Ground-state phase diagram of the hard-core lattice gas on the hcp lattice

The infinite hcp lattice consists of the integer points (x, y, z) with x − y ≡ 0 mod 3 for even z and x − y ≡ 1 mod 3 for odd z, with metric R² = x² + xy + y² + 2z². Each site has an occupation n = 0 or 1, and H = Σ V nᵢnⱼ − Σ μ nᵢ, counting each pair once, with couplings labelled by symmetry class. No two particles may form a pair of class 1.

class | R² | example | pairs per site
1 | 3 | (0,0,0) to (1,1,0), Δz = 0 | 3
1′ | 3 | (0,0,0) to (1,0,1), Δz = ±1 | 3
3 | 8 | (0,0,0) to (0,0,2) | 1

Bound the ground-state energy per site, E₀, for all real V₁′, V₃ and μ.

With spatial averages θ = ⟨n⟩ and P = ⟨nᵢnⱼ⟩, the energy per site is E = −μθ + 3V₁′P₁′ + V₃P₃. An inequality that holds in every state of a small cluster can be averaged over all the cluster's symmetry images. That makes it a linear constraint on these moments in any configuration, periodic or not. Below, a, b, c, … are the values on a cluster's sites, in order, and brackets give the classes of their pairs.

On the pair a (0,0,0), b (0,0,2) [in class 3], L₁ = ⟨b(1−a)⟩ = θ − P₃ ≥ 0.
On the regular tetrahedron a (2,−1,0), b (0,0,0), c (1,1,0), d (1,0,1) [ab, ac, bc excluded; ad, bd, cd in class 1′], the integer N = a+b+c−d has ⟨N⟩ = 2θ and ⟨N²⟩ = 4θ − 6P₁′, so N(N−1) ≥ 0 gives L₂ = θ − 3P₁′ ≥ 0.
On the sites of L₂, N = a+b+c+d has ⟨N⟩ = 4θ and ⟨N²⟩ = 4θ + 6P₁′, so (N−1)(N−2) ≥ 0 gives L₃ = 1 − 4θ + 3P₁′ ≥ 0.
On the triangular bipyramid a (1,0,−1), b (2,−1,0), c (0,0,0), d (1,1,0), e (1,0,1) [bc, bd, cd excluded; ab, ac, ad, be, ce, de in 1′; ae in 3], N = a+b+c+d+e has ⟨N⟩ = 5θ and ⟨N²⟩ = 5θ + 12P₁′ + 2P₃, so (N−1)(N−2) ≥ 0 gives L₄ = 1 − 5θ + 6P₁′ + P₃ ≥ 0.

These, with the obvious P₁′ ≥ 0 and P₃ ≥ 0, enclose a polytope with 5 vertices. As E is linear, its least value at a vertex bounds E₀ from below.

vertex | k with Lₖ = 0 | θ | P₁′ | P₃ | E
I | 1, 2 | 0 | 0 | 0 | 0
II | 1, 2, 3 | 1/3 | 1/9 | 1/3 | (V₁′ + V₃ − μ)/3
III | 2, 3, 4 | 1/3 | 1/9 | 0 | (V₁′ − μ)/3
IV | 1, 3, 4 | 1/4 | 0 | 1/4 | (V₃ − μ)/4
V | 4 | 1/5 | 0 | 0 | −μ/5

Periodic structures realize these:
I: the empty lattice.
II: particles only where x + y ≡ 0 mod 3 (6-site cell, space group Cmcm).
III: particles only where y + z ≡ 0 mod 3 (6-site cell, space group C2/c).
IV: particles only at (0,0,0), (0,2,1), with periods (0,0,2), (2,2,0), (−2,4,0) (8-site cell, D0₁₉ order).
V: particles only where 2x − z ≡ 0 mod 5 (10-site cell, space group C2/c).

As all 5 are realized, the bound is always exact. A realized vertex is a ground state wherever no adjacent vertex (in brackets) is lower:
I: V₁′ + V₃ ≥ μ (II), V₁′ ≥ μ (III), V₃ ≥ μ (IV), μ ≤ 0 (V).
II: μ ≥ V₁′ + V₃ (I), V₃ ≤ 0 (III), μ ≥ 4V₁′ + V₃ (IV).
III: μ ≥ V₁′ (I), V₃ ≥ 0 (II), 3V₃ + μ ≥ 4V₁′ (IV), 2μ ≥ 5V₁′ (V).
IV: μ ≥ V₃ (I), 4V₁′ + V₃ ≥ μ (II), 4V₁′ ≥ 3V₃ + μ (III), μ ≥ 5V₃ (V).
V: μ ≥ 0 (I), 5V₁′ ≥ 2μ (III), 5V₃ ≥ μ (IV).

The last table starts from the box in which each moment has its own range, and admits the Lₖ by cluster size. It counts the region's vertices and those that a structure realizes. The searches whose results were kept took 0.01 s, with candidate clusters and inequalities already listed.

inequalities | vertices | realized | relative volume
none | 8 | 1 | 405
up to 2 sites | 6 | 1 | 203
up to 4 sites | 5 | 4 | 1.09
up to 5 sites | 5 | 5 | 1.00